Certifying the spin gap of a seven-site cluster with nine bonds in the extended Hubbard model

The seven sites have one orbital each, and the nine bonds are 1–2–3–4–5, 1–6, 1–7, 2–4, 2–5 and 2–6. The Hamiltonian is H = −t Σ hᵢⱼ + U Σ nᵢ↑nᵢ↓ + V Σ (nᵢ − 1)(nⱼ − 1), where hᵢⱼ = Σσ (c†ᵢσ cⱼσ + h.c.) hops along a bond. Here t = 1, U = 6 and V = 2 on the bonds, so energies are in units of t.

For four electrons in this finite lattice model, E(S) is the lowest energy with total spin S. Which spin lies lowest, and by how much?

Bounds are rounded outwards (lower ones down, upper ones up). Gaps and percentages come from the rounded numbers.

The one-electron levels are −2.983, −1.414, −0.143, 0, 1.251, 1.414 and 1.875, so four free electrons close a shell below a gap of 1.271. Site by site, the frontier orbitals are (0.58, 0, −0.29, −0.41, −0.29, 0.41, 0.41) at −1.414 and (0.11, −0.19, 0.11, 0.20, 0.11, −0.56, 0.76) at −0.143.

S | multiplets | free electrons | E(S) ≤ (numerical eigenvector)
0 | 196 | −8.79 | −6.237
1 | 210 | −7.52 | −5.426
2 | 35 | −4.54 | −2.551

The trial states suggest Δ = E(1) − E(0) ≈ 0.811, but a positive lower bound on Δ needs a lower bound on E(1) above −6.237. We minimize ⟨H⟩ over moments for which ⟨A†B⟩ is a positive semidefinite matrix, and verify the dual solution in interval arithmetic. The sector enters as ⟨A†Z⟩ = 0 for Z = Σnᵢ − 4 and the total Sᶻ − S and S⁺, which annihilate a multiplet's top state. Operators that lead to an impossible sector are set to annihilate the state. Moments are averaged over the symmetry (3↔5). Rung 0 draws A and B from 1, cᵢσ, nᵢ, nᵢ↑nᵢ↓, cᵢ↑cᵢ↓ and the spins Sᵢ, and each later rung adds a family, all together with adjoints, spin-rotated images and i ↔ j.

rung | added | moments | seconds | E(0) ≥ | E(1) ≥ | Δ ≥ | Δ ≤
0 | – | 123 and 223 | 0.09 | −9.047 | −7.579 | −1.342 | 3.621
1 | nᵢ↓cᵢ↑ on the 7 sites | 170 and 317 | 0.1 | −7.950 | −6.891 | −0.654 | 2.524
2 | c†c and cc on all 21 pairs (the D, Q and G conditions) | 570 and 1357 | 3.6 | −6.310 | −5.448 | 0.789 | 0.884
3 | Sᶻᵢcⱼ↑ + S⁻ᵢcⱼ↓ on the 9 bonds | 698 and 1625 | 4.5 | −6.307 | −5.448 | 0.789 | 0.881
4 | nᵢcⱼ↑ on the 9 bonds | 915 and 2078 | 8.8 | −6.291 | −5.444 | 0.793 | 0.865
5 | c†ⱼ↓cᵢ↑cᵢ↓ on the 9 bonds | 1213 and 2675 | 12 | −6.278 | −5.441 | 0.796 | 0.852

Rung 2 is the first to prove Δ > 0, and the last bracket is 6.9% as wide as the expected gap. For the other spins, a certified diagonalization gives E(2) ≥ −2.552. So the ground state is a singlet, and these bounds put every other spin at least 0.796 higher. Here the sectors are small enough for verified Cholesky factorizations of H − E. With the numerical eigenvectors they give −6.2373 ≤ E(0) ≤ −6.2372 and −5.4265 ≤ E(1) ≤ −5.4264, so 0.8107 ≤ Δ ≤ 0.8109. The differences of each rung's two lower bounds, 1.059, 0.862, 0.859, 0.847 and 0.837 from rung 1 on, are only estimates. At rung 4, a rotation-invariant mixture with only ⟨S²⟩ ≥ 2 has 915 moments and gives E(1) ≥ −5.553, a loss of 0.109. Keeping Sᶻ = 1 but dropping the condition on S⁺ gives −5.445, a loss of 0.001.

Some uncertified moments at rung 5, beside the symmetry-averaged trial states', are:

moment | S = 0, optimum | S = 0, trial | S = 1, optimum | S = 1, trial
⟨Sᶻ₁⟩ | 0.000 | 0.000 | 0.225 | 0.225
⟨Sᶻ₂⟩ | 0.000 | 0.000 | 0.028 | 0.029
⟨Sᶻ₃⟩ | 0.000 | 0.000 | 0.022 | 0.019
⟨Sᶻ₄⟩ | 0.000 | 0.000 | 0.265 | 0.265
⟨Sᶻ₆⟩ | 0.000 | 0.000 | 0.142 | 0.142
⟨Sᶻ₇⟩ | 0.000 | 0.000 | 0.297 | 0.301
⟨h₁₂⟩ | 0.885 | 0.896 | 0.638 | 0.638
⟨h₁₆⟩ | 1.071 | 1.084 | 0.519 | 0.515
⟨h₁₇⟩ | 0.950 | 0.951 | 0.856 | 0.865
⟨h₂₃⟩ | 0.733 | 0.734 | 0.706 | 0.703
⟨h₂₄⟩ | 0.916 | 0.926 | 0.697 | 0.699
⟨h₂₆⟩ | 0.824 | 0.827 | 1.055 | 1.066
⟨h₃₄⟩ | 0.910 | 0.920 | 0.724 | 0.729
electrons per orbital at −1.414 | 1.788 | 1.806 | 0.971 | 0.972
electrons per orbital at −0.143 | 0.104 | 0.098 | 0.844 | 0.856
electrons per orbital at 0.000 | 0.036 | 0.031 | 0.021 | 0.012
electrons per orbital at 1.251 | 0.071 | 0.066 | 0.149 | 0.146

For other values of V the first rungs give these lower bounds on Δ.

V | E(0) ≤ | E(1) ≤ | difference | rung 1 | rung 2 | rung 3 | rung 4
0 | −6.761 | −6.250 | 0.511 | 0.145 | 0.510 | 0.510 | 0.510
0.75 | −6.311 | −5.640 | 0.671 | −0.175 | 0.660 | 0.660 | 0.664
1.5 | −6.144 | −5.341 | 0.803 | −0.471 | 0.781 | 0.781 | 0.787
3 | −7.131 | −6.641 | 0.490 | −1.038 | 0.481 | 0.481 | 0.481
6 | −14.171 | −14.113 | 0.058 | −1.484 | 0.057 | 0.057 | 0.057